Temple's inequality by Wick ordering in two dimensions

(a) A particle in two dimensions has H = −∇² + V with V = x⁴/10 + 2y⁴ + x²y/4 + xy²/5 + 4x² + y² (ħ²/2m = 1). E₀ is its lowest energy. Enclose E₀ from the mean and variance of H in a Gaussian.
(b) As in (a), with V = x⁴/10 + 2y⁴ + x²y/4 + xy²/5 + 4x² + 4y².

Bounds are rounded outwards (lower ones down, upper ones up), and energy variances are rounded up. Gaps and percentages come from the rounded numbers as printed.

(a) The ground state is unchanged by every reversal of coordinates that keeps V; let E₁ be the next such level. With V₀ = 4x² + 4y²,
  V − V₀ = (1/10)(x² − y² + y/4 − 1)² + (19/10)(y² + y/76 − 17/19)² + (1/5)(xy + x/2 + y/2)² + (3/20)(x − y/3)² + (289/2280)(y + 108/289)² − 2368/1445
V₀'s first such excited state is the one that grows as x times its Gaussian, at 2 + 2 + 4 = 8, so E₁ ≥ 8 − 2368/1445 > 63/10 = ρ. If E₁ ≥ ρ, then (H − E₀)(H − ρ) ≥ 0, so a state of mean energy η < ρ and variance σ² gives Temple's bounds η − σ²/(ρ − η) ≤ E₀ ≤ η.

If a Gaussian φ² gives x the variance α, the Wick powers :x²: = x² − α, :x³: = x³ − 3αx and :x⁴: = x⁴ − 6αx² + 3α² are orthogonal, with ⟨(:xⁿ:)²⟩ = n!αⁿ. Mixed powers are their products. In them, the constant term of Hφ/φ is η and the rest gives σ².

Take φ = e^(−x² − y²), with variances (1/4, 1/4). Then
  Hφ/φ = x⁴/10 + 2y⁴ + x²y/4 + xy²/5 − 3y² + 4
    = (1/10):x⁴: + 2:y⁴: + (1/4):x²y: + (1/5):xy²: + (3/20):x²: + (1/20):x: + (1/16):y: + 583/160
  σ² = (1/10)²(3/32) + 2²(3/32) + (1/4)²(1/32) + (1/5)²(1/32) + (3/20)²(1/8) + (1/20)²(1/4) + (1/16)²(1/4) ≤ 0.384
with 98% of that from :y⁴:. So η = 583/160 and E₀ ≥ 583/160 − 0.384/(63/10 − 583/160) > 3.499.

So 3.499 ≤ E₀ ≤ 3.644, a gap of 4.0% of the zero-point energy. Numerically (uncertified) E₀ ≈ 3.6252. On the same scale the lower bound misses it by 3.5%, and the upper by 0.52%.

(b) With V₀ = 4x² + 4y²,
  V − V₀ = (1/10)(x² − 5y²/2 − 5/4)² + (11/8)(y² + 4x/55 − 5/22)² + (1/2)(xy + x/4)² + (1861/8800)(x + 200/1861)² − 855/3722
V₀'s first such excited state is the one that grows as x times its Gaussian, at 2 + 2 + 4 = 8, so E₁ ≥ 8 − 855/3722 > 77/10 = ρ.

Take φ = e^(−x² − 3y²/2), with variances (1/4, 1/6). Then
  Hφ/φ = x⁴/10 + 2y⁴ + x²y/4 + xy²/5 − 5y² + 5
    = (1/10):x⁴: + 2:y⁴: + (1/4):x²y: + (1/5):xy²: + (3/20):x²: − 3:y²: + (1/30):x: + (1/16):y: + 2089/480
  σ² = (1/10)²(3/32) + 2²(1/54) + (1/4)²(1/48) + (1/5)²(1/72) + (3/20)²(1/8) + 3²(1/18) + (1/30)²(1/4) + (1/16)²(1/6) ≤ 0.581
with 86% of that from :y²:. So η = 2089/480 and E₀ ≥ 2089/480 − 0.581/(77/10 − 2089/480) > 4.178.

Take φ = e^(−x² − 5y²/4), with variances (1/4, 1/5). Then
  Hφ/φ = x⁴/10 + 2y⁴ + x²y/4 + xy²/5 − 9y²/4 + 9/2
    = (1/10):x⁴: + 2:y⁴: + (1/4):x²y: + (1/5):xy²: + (3/20):x²: + (3/20):y²: + (1/25):x: + (1/16):y: + 3447/800
  σ² = (1/10)²(3/32) + 2²(24/625) + (1/4)²(1/40) + (1/5)²(1/50) + (3/20)²(1/8) + (3/20)²(2/25) + (1/25)²(1/4) + (1/16)²(1/5) ≤ 0.163
with 94% of that from :y⁴:. So η = 3447/800 and E₀ ≥ 3447/800 − 0.163/(77/10 − 3447/800) > 4.260.

So 4.260 ≤ E₀ ≤ 4.309, a gap of 1.1% of the zero-point energy. Numerically (uncertified) E₀ ≈ 4.3018. On the same scale the lower bounds 4.178 and 4.260 miss it by 2.9% and 0.97%, and the upper bounds 4.353 and 4.309 by 1.2% and 0.17%.